The lowest energy per electron in the attractive Hubbard model on the square bilayer

Spin-½ electrons move on an infinite two-dimensional lattice with sites A and B in each cell. Each cell's bonds, with the far end's cell offset in brackets, are of two types:
  α: A–A(1,0), B–B(1,0), A–A(0,1), B–B(0,1), with t = 1
  β (between the layers): A–B, with t = 1.5
Each site has five bonds.

  H = −Σ_bonds t T_ij + Σ_sites U d_i,

with T_ij = Σ_σ (c†_iσ c_jσ + h.c.), n_i = n_i↑ + n_i↓ and d_i = n_i↑ n_i↓. Here U = −8. What is the least x = x_c for which H + xN ≥ 0 at every electron number N? Then −x_c is the infimum of the energy per electron.

Bounds are rounded outwards (lower ones down, upper ones up), and Lanczos's values of Δ up. Percentages come from the printed bounds.

A lower bound on x_c. A pair of energy Δ shows that x_c ≥ −Δ/2. At wave vector k the one-electron levels solve ε² + (4 cos k₁ + 4 cos k₂)ε + 1.75 + 2 cos 2k₁ + 4 cos(k₁ + k₂) + 4 cos(k₁ − k₂) + 2 cos 2k₂ = 0. Apply c†_A↑ c†_A↓ + c†_B↑ c†_B↓, summed over the cells R with phase exp(ik·R) at k = (0, 0), to the empty lattice. Lanczos's recursion from this state has the diagonal elements −8, 0, 0, 0, 0 and squared couplings 25, 35.84, 6053/175, ≈26.837. Numbers marked ≈ are rounded from exact fractions, which the later steps use. Two vectors give Δ = −4 − √(16 + 25) ≤ −10.4031, and further ones −11.1502, −11.4629 and −11.5724.
A larger basis has every configuration, up to translation, that H reaches in a few steps from a pair within one site. With 132 of them, the lowest Δ is about −11.592 at k = (0, 0), −10.902 at (0, π/2), −10.115 at (0, π), −10.935 at (π/3, π/3), −9.620 at (2π/3, 2π/3), −9.577 at (π, π/2) and −9.000 at (π, π). At k = (0, 0) the proved bounds are:
steps | configurations | x_c is at least
1 | 12 | 5.2015
2 | 36 | 5.5759
3 | 76 | 5.7351
4 | 132 | 5.7957
6 | 292 | 5.8286
9 | 652 | 5.8348
10 | 804 | 5.8351
One electron at k = (0, 0) has energy at most −5.5000, so x_c ≥ 5.5, which is no better.

An upper bound. Spread the terms of one cell of H + xN over equivalent places in a cluster operator h, or in several (I, II, …). The whole is then a positive sum of symmetric copies of these, so if the empty state is lowest in each, it is an exact ground state. The table has the least x for which this was proved, with each type of term's total shared equally and with the shares optimized. In equal sharing, each of several clusters counts once for every symmetric copy that it has per cell. All sites are equivalent. Sites are named by position, so B10 is site B of cell (1,0).
row | sites | bonds | equal weights | optimized | excess over 5.8351 | seconds
(a) | A00 B00; A00 A01 | 1β; 1α | 9.763 | 7.853 | 35% | <0.1
(b) | A00 B00 A01 | 1α 1β | 8.571 | 7.320 | 25% | <0.1
(c) | A00 B00 A01 B01 | 2α 2β | 7.159 | 7.159 | 23% | <0.1
(d) | A00 B00 A01 A10 | 2α 1β | 8.210 | 7.016 | 20% | <0.1
(e) | A00 B00 A01 B01 A10 | 3α 2β | 7.357 | 6.872 | 18% | 0.2
(f) | A00 A01 B01 A02 A11 | 3α 1β | 8.568 | 6.814 | 17% | <0.1
(g) | A00 B00 A01 B01 A10 B10 | 4α 3β | 7.115 | 6.760 | 16% | 0.2
(h) | A01 A10 A11 B11 A12 A21 | 4α 1β | 9.130 | 6.672 | 14% | 0.2
(i) | A00 B00 A01 B01 A10 B10 A11 | 6α 3β | 6.897 | 6.651 | 14% | 1
(j) | A01 B01 A10 A11 B11 A12 A21 | 5α 2β | 8.147 | 6.585 | 13% | 1
(k) | A00 B00 A01 B01 A10 B10 A11 B11 | 8α 4β | 6.585 | 6.585 | 13% | 2
(l) | A01 B01 A10 A11 B11 A12 A21 B21 | 6α 3β | 7.793 | 6.520 | 12% | 4

Row (a), with sites numbered from 1 as listed, has bonds β 12 in I and α 12 in II. At x = 7.86, take
  h on I = −1.5 T_12 − 4.363(d_1 + d_2)/2 + 4.286(n_1 + n_2)/2.
  h on II = −4 T_12 − 11.637(d_1 + d_2)/2 + 11.434(n_1 + n_2)/2.
With 1, 2, … electrons the lowest levels are all positive: about 0.64, 0.003, 2.75, 4.21 on I; 1.72, 0.01, 7.33, 11.23 on II. So x_c ≤ 7.86. The table's 7.853 has a separate certificate, not shown, with less rounded coefficients.

Row (b) has bonds α 13, β 12. At x = 7.32, take
  h = −4 T_13 − 1.5 T_12 − 11.352 d_1 + 0.924 d_2 − 5.572 d_3 + 8.996 n_1 + 0.378 n_2 + 5.266 n_3.
The levels are all positive: about 0.0003, 0.0006, 0.85, 2.17, 10.01, 13.28. So x_c ≤ 7.32.

Row (g) has bonds α 13 15 24 26, β 12 34 56. At x = 6.76, take
  h = −4(T_13 + T_15 + T_24 + T_26)/4 − 1.267 T_12 − 0.233(T_34 + T_56)/2 − 11.835(d_1 + d_2)/2 − 4.165(d_3 + d_4 + d_5 + d_6)/4 + 9.123(n_1 + n_2)/2 + 4.397(n_3 + n_4 + n_5 + n_6)/4.
The levels are all positive: about 0.31, 0.0005, 0.57, 0.62, 1.35, 1.54, 2.33, 2.61, 4.98, 5.98, 9.58, 11.04. So x_c ≤ 6.76.

Row (h) has bonds α 13 23 35 36, β 34. At x = 6.68, take
  h = −4(T_13 + T_23 + T_35 + T_36)/4 − 1.5 T_34 − 3.965(d_1 + d_2 + d_5 + d_6)/4 − 10.343 d_3 − 1.692 d_4 + 3.889(n_1 + n_2 + n_5 + n_6)/4 + 7.847 n_3 + 1.624 n_4.
The levels are all positive: about 0.29, 0.005, 0.75, 0.84, 1.60, 1.70, 2.51, 2.57, 3.71, 3.73, 9.20, 10.72. So x_c ≤ 6.68. The table's 6.672 has a separate certificate.

Row (l) is best, and equal weights reach only 6.585. Result: 5.8351 ≤ x_c ≤ 6.52. So no larger complex can lie more than 0.6849 per electron below the best of the trial states. The upper bound comes from row (l), by a separate certificate that is not shown.